A ring of 20 squares around 2/5 of a flux quantum

· A B C D ·
E F ○ G H I
J K L M N O
P Q R S T ·

A flux f = 2/5 threads the hole ○, and the lettered unit squares are field-free, with Neumann walls. Bound the lowest eigenvalue λ₁ of the continuum magnetic Laplacian.

Bounds, including those on the difference between two levels, are rounded outwards (lower ones down, upper ones up). Gaps and that difference come from the printed bounds.

For an upper bound, let ψ have constant modulus, and let its phase change only across the strips from the hole to the outside: B of length 1; EF and LR of length 2; GHI of length 3. They add like resistors, to Σ1/length = 7/3, so λ₁ ≤ (4π/5)²/(20×7/3) ≤ 0.136.

From below, split ψ into its means on the squares and a remainder, which costs at least π². That gives 1/λ₁ ≤ 1/a + 1/π², where a is the lowest level of the squares' graph Laplacian, with the phase 4π/5 on KL and QR. Less 0.0427, that matrix has these Gaussian pivots:

square | neighbours | diagonal | pivot
A | B F | 1.9573 | 1.957
B | A C | 1.9573 | 1.446
C | B D G | 2.9573 | 2.266
D | C H | 1.9573 | 1.516
E | F J | 1.9573 | 1.957
F | A E K | 2.9573 | 1.684
G | C H M | 2.9573 | 2.363
H | D G I N | 3.9573 | 2.573
I | H O | 1.9573 | 1.569
J | E K P | 2.9573 | 2.288
K | F J L Q | 3.9573 | 2.599
L | K M R | 2.9573 | 2.573
M | G L N S | 3.9573 | 3.018
N | H M O T | 3.9573 | 2.941
O | I N | 1.9573 | 0.733
P | J Q | 1.9573 | 1.372
Q | K P R | 2.9573 | 1.359
R | L Q S | 2.9573 | 1.355
S | M R T | 2.9573 | 1.400
T | N S | 1.9573 | 0.00048

All 20 are positive, so a > 0.0427 and λ₁ ≥ 0.0425. On Crouzeix–Raviart triangles of diameter h:

h | edges | Liu's bound | linear Ritz | gap/Ritz | time
1 | 132 | 0.0477 | 0.0615 | 22% | 20 ms
1/2 | 504 | 0.0511 | 0.0567 | 9.9% | 40 ms
1/4 | 1968 | 0.0526 | 0.0549 | 4.2% | 80 ms
1/8 | 7776 | 0.05328 | 0.05416 | 1.6% | 0.3 s

Given Liu's bound on a higher level, Lehmann–Goerisch with quartic elements encloses two.

f | graph bound | given | λ₁ | λ₂ | strips' bound
1/16 | 0.00124 | λ₃ ≥ 0.566 | 0.001560 to 0.001561 | 0.2747 to 0.2748 | 3π²/8960 ≤ 0.00331
1/8 | 0.00495 | λ₃ ≥ 0.581 | 0.006191 to 0.006192 | 0.2618 to 0.2619 | 3π²/2240 ≤ 0.0133
1/4 | 0.0190 | λ₃ ≥ 0.626 | 0.02384 to 0.02385 | 0.2215 to 0.2216 | 3π²/560 ≤ 0.0529
3/8 | 0.0387 | λ₃ ≥ 0.676 | 0.04883 to 0.04884 | 0.1778 to 0.1779 | 27π²/2240 ≤ 0.119
2/5 | 0.0425 | λ₃ ≥ 0.684 | 0.05370 to 0.05372 | 0.1705 to 0.1706 | 12π²/875 ≤ 0.136
7/16 | 0.0472 | λ₃ ≥ 0.694 | 0.05996 to 0.05997 | 0.1615 to 0.1616 | 21π²/1280 ≤ 0.162
1/2 | 0.0508 | λ₃ ≥ 0.701 | 0.06473 to 0.06474 | 0.1550 to 0.1551 | 3π²/140 ≤ 0.212

At f = 1/2 they avoid crossing by 0.0902 to 0.0904, and the lower quartic state has these probabilities, in percent and uncertified:

  · 0.3 0.5 3.0 4.9   ·
3.1 2.2   ○ 4.9 6.1 7.2
4.3 4.5 5.7 6.5 7.2 7.6
5.3 5.6 6.4 7.1 7.6   ·